BC¹⁰⁺ at a bond length of 0.6, lowest π state: a moment bootstrap for the energy, and which identities to add

An electron moves around two fixed nuclei on the z axis: A, of charge 6, at z = −0.3, and B, of charge 5, at z = 0.3. Its distances are a from A and b from B. E is the lowest level with angular momentum 1 about the z axis. In atomic units, without the constant Coulomb energy between A and B,
  H = −∇²/2 + V, with V = −6/a − 5/b.
A large variational calculation gives E ≈ −11.37983 (computed), and the continuum for this symmetry starts at 0. The task is to prove a lower bound without a basis set.

The configurations are |a − b| ≤ 0.6 ≤ a + b. Let c = (a² + b² − 0.36)/(2ab), the cosine of the angle between the directions to A and B. The lowest state is unique and has no nodes beyond those that its symmetry forces, so it is χ times a function of a and b, where χ = x + iy. As ∇²χ = 0, ∇²(χf) = χΔf, where Δf = ∇²f + 2∇χ·∇f/χ. Then
  |∇a|² = 1, |∇b|² = 1, ∇a·∇b = c, Δa = 4/a, Δb = 4/b.

Let ψ be the lowest state, ⟨X⟩ the mean of X with weight |ψ|², and g = ∇ ln(ψ/χ). For any function f, ⟨f(H − E)⟩ = 0, which after integrating by parts reads
  ⟨f|g|²/2 + f(V − E) − Δf/4⟩ = 0.
For any vector field Y, integrating by parts gives
  ⟨Y·g + div Y/2⟩ = 0,
where div includes the weight |χ|², so that div(h∇v) = ∇h·∇v + hΔv. Here Y and ∇f must stay bounded near the charges, have no jumps, and grow at most like a power, so that no boundary term is left. The bootstrap keeps a few of these identities, forgets that they come from a wave function, and allows any probability distribution of the configuration and of g that satisfies them. The bound is the lowest energy of any allowed distribution. An identity that this distribution already satisfies can't improve it alone. One that it violates may not either, if other distributions tie with it. To prove a bound, add the identities with multipliers, so that f and Y become sums. Completing the square in g gives
  ⟨f(V − E) − Δf/4 + div Y/2 − |Y|²/(2f)⟩ ≤ 0, provided that f ≥ 0.
So if the function in these brackets is nowhere negative with E₀ in place of E, then (E − E₀)⟨f⟩ ≥ 0, and E ≥ E₀. “Proved” means that this was verified rigorously for all configurations by Bernstein subdivision. Proved bounds are rounded down, and the gaps and their percentages come from the bounds and E as printed. Limits are for ε → 0⁺, and a vanishing probability can still add to a mean that is large there. The distributions are rounded, so they meet even the kept identities only to within about 3% of their terms.

Each round scans a list of 28 simple identities for single additions, taking each f with its matching Y. It also looks for groups, by adding all the identities up to some degree and, if they gain, dropping the least useful in turn. It sets aside additions that gain too little, are numerically doubtful, or would bring more than 6 new identities or 17 in all. Of the rest it keeps the one with the largest estimate of ln(old gap/new gap)/(n + 1), even if another has a better bound. Here n is the number of identities added, and the gap is to the computed E. Any other additions shown are picked afterwards, and only if their bounds are worse and don't nearly tie. The tests on the distributions also come afterwards, and play no part in the choice.

Start with (1), (2) and (3):
  (1) f = 1: ⟨|g|²⟩/2 − 6⟨1/a⟩ − 5⟨1/b⟩ − E = 0.
  (2) Y = ∇a: ⟨∇a·g⟩ + 2⟨1/a⟩ = 0.
  (3) Y = ∇b: ⟨∇b·g⟩ + 2⟨1/b⟩ = 0.
With f = 1 and Y = 3∇a + 2.5∇b, E ≥ −15.2 is proved, which leaves a gap of 3.8 to the computed E.
The allowed distribution with the lowest energy is about this one (computed), which no wave function has:
  probability 1 at a = 1, b = 1.6 (on the axis, on the side of A), with g = −3∇a − 2.5∇b
  probability 2.1ε at a = 0.6 + ε, b = ε (at B), with g = −3∇a − 2.5∇b
  probability 1.8ε at a = ε, b = 0.6 + ε (at A), with g = −3∇a − 2.5∇b

Round 1. Some of the candidate identities, tested on this distribution with E = −15.2:
  (4) f = b: ⟨b|g|²⟩/2 − ⟨1/b⟩ − 5 − 6⟨b/a⟩ − E⟨b⟩ = 0.
    Here the left side is 24.2 − 2.7 − 5.0 − 16.1 + 24.3 ≈ 24.7.
  (5) Y = b∇a: ⟨b∇a·g⟩ + 2⟨b/a⟩ + ⟨c⟩/2 = 0.
    Here the left side is −8.80 + 5.36 + 0.50 ≈ −2.94.
  (6) Y = a∇a: ⟨a∇a·g⟩ + 5/2 = 0.
    Here the left side is −5.50 + 2.50 ≈ −3.00.
  (7) f = a: ⟨a|g|²⟩/2 − ⟨1/a⟩ − 6 − 5⟨a/b⟩ − E⟨a⟩ = 0.
    Here the left side is 15.1 − 2.8 − 6.0 − 9.4 + 15.2 ≈ 12.1.
  (8) Y = a∇b: ⟨a∇b·g⟩ + 2⟨a/b⟩ + ⟨c⟩/2 = 0.
    Here the left side is −5.50 + 3.77 + 0.50 ≈ −1.23.
  (9) f = a²: ⟨a²|g|²⟩/2 − 5/2 − 5⟨a²/b⟩ − 6⟨a⟩ − E⟨a²⟩ = 0.
    Here the left side is 15.1 − 2.5 − 6.9 − 6.0 + 15.2 ≈ 14.9.
  (10) Y = a²∇a: ⟨a²∇a·g⟩ + 3⟨a⟩ = 0.
    Here the left side is −5.50 + 3.00 ≈ −2.50.
  (11) Y = a²∇b: ⟨a²∇b·g⟩ + 2⟨a²/b⟩ + ⟨ac⟩ = 0.
    Here the left side is −5.50 + 2.76 + 1.00 ≈ −1.74.
  (12) Y = b∇b: ⟨b∇b·g⟩ + 5/2 = 0.
    Here the left side is −8.80 + 2.50 ≈ −6.30.
  (13) f = b²: ⟨b²|g|²⟩/2 − 5/2 − 6⟨b²/a⟩ − 5⟨b⟩ − E⟨b²⟩ = 0.
    Here the left side is 38.7 − 2.5 − 19.2 − 8.0 + 38.9 ≈ 47.9.
  (14) Y = b²∇a: ⟨b²∇a·g⟩ + 2⟨b²/a⟩ + ⟨bc⟩ = 0.
    Here the left side is −14.1 + 6.4 + 1.6 ≈ −6.1.
  (15) Y = b²∇b: ⟨b²∇b·g⟩ + 3⟨b⟩ = 0.
    Here the left side is −14.1 + 4.8 ≈ −9.3.
Adding identities to those kept so far would give (computed):
  (6), (7) and (8): E ≥ −13.2
  (9), (10) and (11): E ≥ −13.4
  (4), (5), (6) and (8): E ≥ −11.6
  (4), (5) and (12): E ≥ −13.2
  (13), (14) and (15): E ≥ −13.4
Keep (4), (5), (6) and (8). Leaving one of them out would give, for example (computed):
  (4), (5) and (6) alone: E ≥ −11.8
  (4), (5) and (8) alone: E ≥ −12.8
With f = 1 + 0.92b and Y = (2.62 − 1.9a + 4b)∇a + (2.08 + 2.3a)∇b, E ≥ −11.6 is proved, which leaves a gap of 0.22.
The allowed distribution with the lowest energy is about this one (computed), which no wave function has:
  probability 0.67 at a = 0.595, b = 0.436 (on the side of B), with g = −2.31∇a − 2.46∇b
  probability 0.26 at a = 0.39, b = 0.99 (on the axis, on the side of A), with g = −3.06∇a − 1.56∇b
  probability 0.07 at a = 1.7, b = 1.1 (on the axis, on the side of B), with g = −1.88∇a − 2.98∇b
  probability 0.04ε at a = 1/ε + 0.6, b = 1/ε (far away, on the axis, on the side of B), with g = −2.28∇a − 2.5∇b

Round 2. Some of the candidate identities, tested on this distribution with E = −11.6:
  (13) as above.
    Here the left side tends to +∞.
  (14) as above.
    Here the left side tends to −∞.
  (15) as above.
    Here the left side tends to −∞.
  (16) f = ab: ⟨ab|g|²⟩/2 − ⟨a/b⟩ − ⟨b/a⟩ − 5⟨a⟩ − 6⟨b⟩ − ⟨c⟩/2 − E⟨ab⟩ = 0.
    Here the left side tends to +∞.
  (17) Y = ab∇a: ⟨ab∇a·g⟩ + 5⟨b⟩/2 + ⟨ac⟩/2 = 0.
    Here the left side tends to −∞.
  (18) Y = ab∇b: ⟨ab∇b·g⟩ + 5⟨a⟩/2 + ⟨bc⟩/2 = 0.
    Here the left side tends to −∞.
  (12) as above.
    Here the left side is −2.71 + 2.50 ≈ −0.21.
  (7) as above.
    Here the left side is 6.02 − 1.83 − 6.00 − 5.62 + 7.64 ≈ 0.21.
Adding identities to those kept so far would give (computed):
  (13), (14) and (15): E ≥ −11.445
  (16), (17) and (18): E ≥ −11.549
  (12): E ≥ −11.544
  (7): E ≥ −11.583
Keep (13), (14) and (15). Leaving one of them out would give, for example (computed):
  (13) and (14) alone: E ≥ −11.460
  (13) and (15) alone: E ≥ −11.503
With f = 1 + 0.41b + 0.04b² and Y = (1.86 − 1.1a + 3b + 0.44b²)∇a + (2.278 + 0.9a − 0.6b²)∇b, E ≥ −11.448 is proved, which leaves a gap of 0.068.
The allowed distribution with the lowest energy is about this one (computed), which no wave function has:
  probability 0.415 at a = 0.39, b = 0.7 (on the side of A), with g = −2.87∇a − 1.79∇b
  probability 0.28 at a = 0.62, b = 0.33 (on the side of B), with g = −1.94∇a − 2.43∇b
  probability 0.23 at a = 0.85, b = 1 (on the side of A), with g = −3.01∇a − 1.68∇b
  probability 0.075 at a = 1.65, b = 1.05 (on the axis, on the side of B), with g = −2.5∇a − 2.1∇b

Round 3. Some of the candidate identities, tested on this distribution with E = −11.448:
  (18) as above.
    Here the left side is −1.94 + 1.64 + 0.22 ≈ −0.08.
  (12) as above.
    Here the left side is −2.54 + 2.50 ≈ −0.04.
  (7) as above.
    Here the left side is 5.72 − 1.83 − 6.00 − 5.35 + 7.50 ≈ 0.04.
Adding identities to those kept so far would give (computed):
  (18): E ≥ −11.424
  (12): E ≥ −11.425
  (7): no gain (meaning under about 1% of what is left to gain)
Keep (18). With f = 1 + 0.195b + 0.05b² and Y = (2.29 − 1.12a + 1.54b + 0.73b²)∇a + (1.729 + 1.5a − 0.6ab − 0.35b²)∇b, E ≥ −11.426 is proved, which leaves a gap of 0.046.
The allowed distribution with the lowest energy is about this one (computed), which no wave function has:
  probability 0.44 at a = 0.39, b = 0.63 (on the side of A), with g = −2.72∇a − 1.77∇b
  probability 0.24 at a = 0.8, b = 1.1 (on the side of A), with g = −3.11∇a − 1.55∇b
  probability 0.18 at a = 0.61, b = 0.3 (on the side of B), with g = −2.01∇a − 2.35∇b
  probability 0.14 at a = 1.24, b = 0.71 (on the side of B), with g = −2.03∇a − 2.48∇b

Round 4. Some of the candidate identities, tested on this distribution with E = −11.426:
  (11) as above.
    Here the left side is −1.98 + 1.54 + 0.42 ≈ −0.02.
  (16) as above.
    Here the left side is 4.33 − 1.06 − 1.21 − 3.24 − 4.17 − 0.28 + 5.43 ≈ −0.20.
  (10) as above.
    Here the left side is −2.03 + 1.94 ≈ −0.09.
Adding identities to those kept so far would give (computed):
  (11): E ≥ −11.424
  (16): E ≥ −11.414
  (10): E ≥ −11.419
Keep (16). With f = 1 + 0.022b − 0.1ab + 0.16b² and Y = (2.4265 − 1.21a + 0.75b + b²)∇a + (1.5262 + 1.6a − 1.13ab − 0.06b²)∇b, E ≥ −11.416 is proved, which leaves a gap of 0.036.
The allowed distribution with the lowest energy is about this one (computed), which no wave function has:
  probability 0.35 at a = 0.365, b = 0.675 (on the side of A), with g = −2.77∇a − 1.7∇b
  probability 0.26 at a = 0.589, b = 0.364 (on the side of B), with g = −2.1∇a − 2.2∇b
  probability 0.23 at a = 1.1, b = 0.79 (on the side of B), with g = −2.24∇a − 2.2∇b
  probability 0.16 at a = 0.84, b = 1.18 (on the side of A), with g = −3.21∇a − 1.45∇b

Round 5. Some of the candidate identities, tested on this distribution with E = −11.416:
  (7) as above.
    Here the left side is 5.55 − 1.80 − 6.00 − 5.22 + 7.63 ≈ 0.16.
  (9) as above.
    Here the left side is 4.58 − 2.50 − 3.82 − 4.01 + 6.03 ≈ 0.28.
  (10) as above.
    Here the left side is −2.06 + 2.00 ≈ −0.06.
  (11) as above.
    Here the left side is −2.01 + 1.53 + 0.43 ≈ −0.05.
  (12) as above.
    Here the left side is −2.52 + 2.50 ≈ −0.02.
Adding identities to those kept so far would give (computed):
  (7): E ≥ −11.4139
  (9), (10) and (11): E ≥ −11.4074
  (9) and (12): E ≥ −11.4066
Keep (9) and (12). Leaving one of them out would give, for example (computed):
  (9) alone: E ≥ −11.4113
  (12) alone: E ≥ −11.4127
With f = 1 − 0.0327b + 0.06a² − 0.13ab + 0.14b² and Y = (2.3828 − 1.04a + 1.1b + 0.2b²)∇a + (1.5895 + 1.6a − 0.8b − 0.6ab + 0.3b²)∇b, E ≥ −11.408 is proved, which leaves a gap of 0.028.
The allowed distribution with the lowest energy is left out, because once rounded it would make an addition that gains look useless.

Round 6. Adding identities to those kept so far would give (computed):
  (17): E ≥ −11.4062
  (10): E ≥ −11.4038
  (10), (11) and (17): E ≥ −11.4004
  (7): E ≥ −11.4041
Keep (10), (11) and (17). Leaving one of them out would give, for example (computed):
  (11) and (17) alone: E ≥ −11.4025
  (10) and (17) alone: E ≥ −11.4027
With f = 1 + 0.035b + 0.16a² − 0.3ab + 0.19b² and Y = (2.2039 − 0.714a + 1.45b + 0.2a² − 0.7ab + 0.35b²)∇a + (1.7593 + 1.18a − 0.7b + 0.4a² − 0.83ab + 0.35b²)∇b, E ≥ −11.402 is proved, which leaves a gap of 0.022.

With 17 identities, the gap is 0.58% of the first one, and 0.19% of the binding energy.